Handy–Bessis bounds for the potential −0.5r² + 2r³ + r⁴ (two dimensions, ℓ = 0)

A particle in two dimensions has H = p² + V(r), with V = −0.5r² + 2r³ + r⁴ and ħ = 2m = 1. Its angular momentum is ℓ = 0. Bound the lowest level of this sector, E₀.

Bounds, including derived ones, are rounded outwards (lower ones down, upper ones up). Widths and widening factors come from the printed numbers.

The reduced radial function u obeys −u″ + Uu = Eu, with U = −0.25r⁻² − 0.5r² + 2r³ + r⁴, and vanishes at the origin like √r. The lowest state has no node, so μₜ = ∫rᵗ Gu dr, with G = √r, are the moments of a positive measure. For a test function Gh, (H − E)Gh = GR with
  R = −h″ − r⁻¹h′ + (r⁴ + 2r³ − 0.5r² − E)h.
At E = E₀, ∫GRu dr = 0. Taking h = rᵗ gives
  μₜ₊₄ + 2μₜ₊₃ − 0.5μₜ₊₂ − Eμₜ − t²μₜ₋₂ = 0
With μ₀ = 1, in terms of E, μ₁, μ₋₁, μ₂ and μ₃,
  μ₄ = E + 0.5μ₂ − 2μ₃
  μ₅ = −2E + Eμ₁ + μ₋₁ − μ₂ + 4.5μ₃
  μ₆ = 4 + 4.5E − 2Eμ₁ − 2μ₋₁ + 2.25μ₂ + Eμ₂ − 10μ₃
  μ₇ = −8 − 10E + 9μ₁ + 4.5Eμ₁ + 4.5μ₋₁ − 5μ₂ − 2Eμ₂ + 22.25μ₃ + Eμ₃

Their Hankel matrix must be positive, also when weighted by r⁻¹. For instance,
  μ₂μ₄ − μ₃² = Eμ₂ + 0.5μ₂² − 2μ₂μ₃ − μ₃² ≥ 0
  μ₃μ₅ − μ₄² = −E² − Eμ₂ + 2Eμ₃ + Eμ₁μ₃ − 0.25μ₂² + μ₂μ₃ + 0.5μ₃² + μ₃μ₋₁ ≥ 0
Where that fails, some h has R > 0, which the integral above forbids at E₀. At E = −1,
  h = 1
  h′ = 0
  h″ = 0
  R = r⁴ + 2r³ − 0.5r² + 1
R is positive for r > 0, with minimum 1.0 at r ≈ 0.151. As h > 0 too, the local energy E + R/h exceeds E, and E₀ > −1 (Barta).
At E = 4,
  h = r⁴ − 6r³ + 11r² − 4r − 3.8
  h′ = 4r³ − 18r² + 22r − 4
  h″ = 12r² − 36r + 22
  R = r⁸ − 4r⁷ − 1.5r⁶ + 21r⁵ − 21.3r⁴ + 18.4r³ − 58.1r² + 70r − 28.8 + 4r⁻¹
R is positive for r > 0, with minimum 0.24 at r ≈ 1.19. Here h changes sign at r ≈ 1.64. Kept only where h < 0, so that hR < 0, the test function is a trial state of energy below E, so E₀ < 4.
The table has the best bounds found as more moments are used, each with an exactly checked h. Diagonalization guides the search for E. The interval's width is relative to the first excitation energy in this sector, E₁ − E₀ ≈ 9.20.

moments up to | matrix size | E₀ | width | seconds
r⁴ | 3 | ≥ −0.1 | — | 0.05
r⁶ | 4 | ≥ 1.6 | — | 0.08
r⁸ | 5 | [2.6, 3.8] | 0.13 | 0.1
r¹⁰ | 6 | [3.06, 3.33] | 0.029 | 0.1
r¹² | 7 | [3.119, 3.171] | 0.0057 | 0.1
r¹⁴ | 8 | [3.1541, 3.165] | 0.0012 | 0.1
r¹⁶ | 9 | [3.1545, 3.15655] | 2.2×10⁻⁴ | 0.2
r²⁰ | 11 | [3.15617, 3.156242] | 7.8×10⁻⁶ | 0.3
r²⁴ | 13 | [3.1562300, 3.15623183] | 2.0×10⁻⁷ | 0.4

With moments up to r¹⁰: leaving out the matrix weighted by r⁻¹ widens the interval to [−1.7, 24.4], by a factor of 97. Any positive factor may multiply both the measure and the test function, which changes the recursion. With moments up to r¹⁰, and factors scaled to the diagonalized state's size:

factor | E₀ | width
exp(−0.6r) | [2.97, 3.26] | 0.032
exp(−1.6r) | [3.03, 3.25] | 0.024
exp(−4r) | [2.92, 3.27] | 0.038
exp(−0.4r²) | [3.07, 3.171] | 0.011
exp(−r²) | [3.1536, 3.175] | 0.0023
exp(−3r²) | [−74.0, 3.8] | 8.5

With the factor exp(−r²),
  R = −h″ + (4r − r⁻¹)h′ + (r⁴ + 2r³ − 4.5r² + 4 − E)h
  μₜ₊₄ + 2μₜ₊₃ − 4.5μₜ₊₂ + [4(t + 1) − E]μₜ − t²μₜ₋₂ = 0
At E = 2.96,
  h = r⁴ − 6r³ + 9r² − 2r + 19
  h′ = 4r³ − 18r² + 18r − 2
  h″ = 12r² − 36r + 18
  R = r⁸ − 4r⁷ − 7.5r⁶ + 43r⁵ − 8.46r⁴ − 31.24r³ − 20.14r² + 43.92r − 16.24 + 2r⁻¹
R is positive for r > 0, with minimum 0.49 at r ≈ 0.817. Also h > 0, so E₀ > 2.96.
At E = 3.22,
  h = r⁴ + r³ − 2.9r² − 0.05r − 12
  h′ = 4r³ + 3r² − 5.8r − 0.05
  h″ = 12r² + 6r − 5.8
  R = r⁸ + 3r⁷ − 5.4r⁶ − 10.35r⁵ + 17.73r⁴ − 10.995r³ + 12.538r² − 9.239r + 2.24 + 0.05r⁻¹
R is positive for r > 0, with minimum 0.18 at r ≈ 1.22. Here h changes sign at r ≈ 1.99, so E₀ < 3.22.

moments up to | E₀ with this factor | width | seconds
r⁴ | ≥ 2.4 | — | 0.03
r⁶ | [2.70, 4.0] | 0.14 | 0.05
r⁸ | [3.01, 3.198] | 0.020 | 0.07
r¹⁰ | [3.1536, 3.175] | 0.0023 | 0.1
r¹² | [3.1537, 3.15664] | 3.2×10⁻⁴ | 0.1
r¹⁴ | [3.15612, 3.15641] | 3.2×10⁻⁵ | 0.1
r¹⁶ | [3.156219, 3.156251] | 3.5×10⁻⁶ | 0.2
r²⁰ | [3.15623130, 3.15623177] | 5.1×10⁻⁸ | 0.3

E₀ is concave in the coefficient of r³ in V, with slope ⟨r³⟩. The same method gives E₀ ≥ 2.9676691 at 1.6 and E₀ ≥ 3.3315751 at 2.4. The chords to E₀ ≤ 3.15623177 at 2 put ⟨r³⟩ in [0.438, 0.472], and diagonalization gives 0.454.

Let E* be the lowest level for ℓ = 1. With test functions r^(3/2) exp(−r²) h,
  R = −h″ + (4r − 3r⁻¹)h′ + (r⁴ + 2r³ − 4.5r² + 8 − E)h
  μₜ₊₄ + 2μₜ₊₃ − 4.5μₜ₊₂ + [4(t + 2) − E]μₜ − t(t + 2)μₜ₋₂ = 0
  μ₄ = −8 + E + 4.5μ₂ − 2μ₃
  μ₅ = 16 − 2E − 12μ₁ + Eμ₁ + 3μ₋₁ − 9μ₂ + 8.5μ₃
  μ₆ = −60 + 8.5E + 24μ₁ − 2Eμ₁ − 6μ₋₁ + 22.25μ₂ + Eμ₂ − 26μ₃
At E = 7,
  h = r⁴ − 5r³ + 6r² − 2.5r + 9
  h′ = 4r³ − 15r² + 12r − 2.5
  h″ = 12r² − 30r + 12
  R = r⁸ − 3r⁷ − 8.5r⁶ + 32r⁵ − 6r⁴ − 35.75r³ − 10.5r² + 62.5r − 39 + 7.5r⁻¹
R is positive for r > 0, with minimum 0.22 at r ≈ 1.05. Also h > 0, so E* > 7.
At E = 7.7,
  h = r² − 1.5r − 1.5
  h′ = 2r − 1.5
  h″ = 2
  R = r⁶ + 0.5r⁵ − 9r⁴ + 3.75r³ + 15.05r² − 6.45r − 8.45 + 4.5r⁻¹
R is positive for r > 0, with minimum 0.16 at r ≈ 0.693. Here h changes sign at r ≈ 2.19, so E* < 7.7.
Moments up to r²⁰ put E* in [7.15645293, 7.15645352], and E* − E₀ in [4.00022116, 4.00022222].